Ground-state phase diagram of the Ising model on the checkerboard lattice

The infinite checkerboard lattice consists of the integer points (x, y) with x + y odd, with metric R² = x² + y². Only symmetries that also keep the grid of points with x and y both even count. Each site has a spin σ = ±1, and H = Σ J σᵢσⱼ + Σ Y σᵢσⱼσₖσₗ, counting each pair once, with couplings labelled by symmetry class. Y acts on every image of the 4-site cluster (−1,0), (1,0), (0,1), (1,2) (4 per site).

class | R² | example | pairs per site
1 | 2 | (1,0) to (0,1) | 2
2 | 4 | (−1,0) to (1,0) | 1

Bound the ground-state energy per site, E₀, for all real J₁, J₂ and Y.

With spatial averages C = ⟨σᵢσⱼ⟩ and U = ⟨σᵢσⱼσₖσₗ⟩, the energy per site is E = 2J₁C₁ + J₂C₂ + 4YU. An inequality that holds in every state of a small cluster can be averaged over all the cluster's symmetry images. That makes it a linear constraint on these moments in any configuration, periodic or not. Below, a, b, c, … are the values on a cluster's sites, in order, and brackets give the classes of their pairs.

On the right triangle a (−1,0), b (1,0), c (0,1) [ac, bc in class 1; ab in 2], ⟨(a+b−c)²⟩ = 3 − 4C₁ + 2C₂ ≥ 1, as the sum is odd, so L₁ = 1 − 2C₁ + C₂ ≥ 0.
On the sites of L₁, (a+b+c)² ≥ 1 gives L₂ = 1 + 2C₁ + C₂ ≥ 0.
On the 4-site cluster a (−1,0), b (1,0), c (0,1), d (1,2), add these lines, whose means follow the arrows:
  −cd → −C₁
  −ab → −C₂
  abcd → U
Over 2⁴ states the least sum is −1, so L₃ = 1 − C₁ − C₂ + U ≥ 0.
On the sites of L₃, add:
  cd → C₁
  −ab → −C₂
  −abcd → −U
Over 2⁴ states the least sum is −1, so L₄ = 1 + C₁ − C₂ − U ≥ 0.
On the centred square a (0,−1), b (2,−1), c (1,0), d (0,1), e (2,1), add:
  ad + be → 2C₂
  −(abcd + abce + acde + bcde) → −4U
Over 2⁵ states the least sum is −2, so L₅ = 1 + C₂ − 2U ≥ 0.
On the sites of L₅, add:
  ad + be → 2C₂
  abcd + abce + acde + bcde → 4U
Over 2⁵ states the least sum is −2, so L₆ = 1 + C₂ + 2U ≥ 0.

These enclose a polytope with 5 vertices. As E is linear, its least value at a vertex bounds E₀ from below.

vertex | k with Lₖ = 0 | C₁ | C₂ | U | E
I | 1, 3, 4, 5 | 1 | 1 | 1 | 2J₁ + J₂ + 4Y
II | 2, 3, 4, 6 | −1 | 1 | −1 | J₂ − 2J₁ − 4Y
III | 1, 2, 5, 6 | 0 | −1 | 0 | −J₂
IV | 1, 3, 6 | 1/2 | 0 | −1/2 | J₁ − 2Y
V | 2, 4, 5 | −1/2 | 0 | 1/2 | 2Y − J₁

Periodic structures realize these:
I: σ = +1 everywhere.
II: σ = −1 only where x ≡ 1 mod 2 (2-site cell).
III: σ = −1 only where x + y ≡ 1 mod 4 (4-site √2×√2 cell).
IV: σ = −1 only where x − y ≡ 1, 3 mod 8 (8-site cell).
V: σ = −1 only where 3x + y ≡ 1, 3 mod 8 (8-site cell).

As all 5 are realized, the bound is always exact. A realized vertex is a ground state wherever no adjacent vertex (in brackets) is lower:
I: J₁ + 2Y ≤ 0 (II), J₁ + J₂ + 2Y ≤ 0 (III), J₁ + J₂ + 6Y ≤ 0 (IV), 3J₁ + J₂ + 2Y ≤ 0 (V).
II: J₁ + 2Y ≥ 0 (I), J₁ + 2Y ≥ J₂ (III), 3J₁ + 2Y ≥ J₂ (IV), J₁ + 6Y ≥ J₂ (V).
III: J₁ + J₂ + 2Y ≥ 0 (I), J₂ ≥ J₁ + 2Y (II), J₁ + J₂ ≥ 2Y (IV), J₂ + 2Y ≥ J₁ (V).
IV: J₁ + J₂ + 6Y ≥ 0 (I), J₂ ≥ 3J₁ + 2Y (II), 2Y ≥ J₁ + J₂ (III).
V: 3J₁ + J₂ + 2Y ≥ 0 (I), J₂ ≥ J₁ + 6Y (II), J₁ ≥ J₂ + 2Y (III).

The last table starts from the box in which each moment has its own range, and admits the Lₖ by cluster size. It counts the region's vertices and those that a structure realizes. The searches whose results were kept took 0.5 s.

inequalities | vertices | realized | relative volume
none | 8 | 2 | 6.00
up to 3 sites | 6 | 2 | 3.00
up to 4 sites | 6 | 2 | 1.67
up to 5 sites | 5 | 5 | 1.00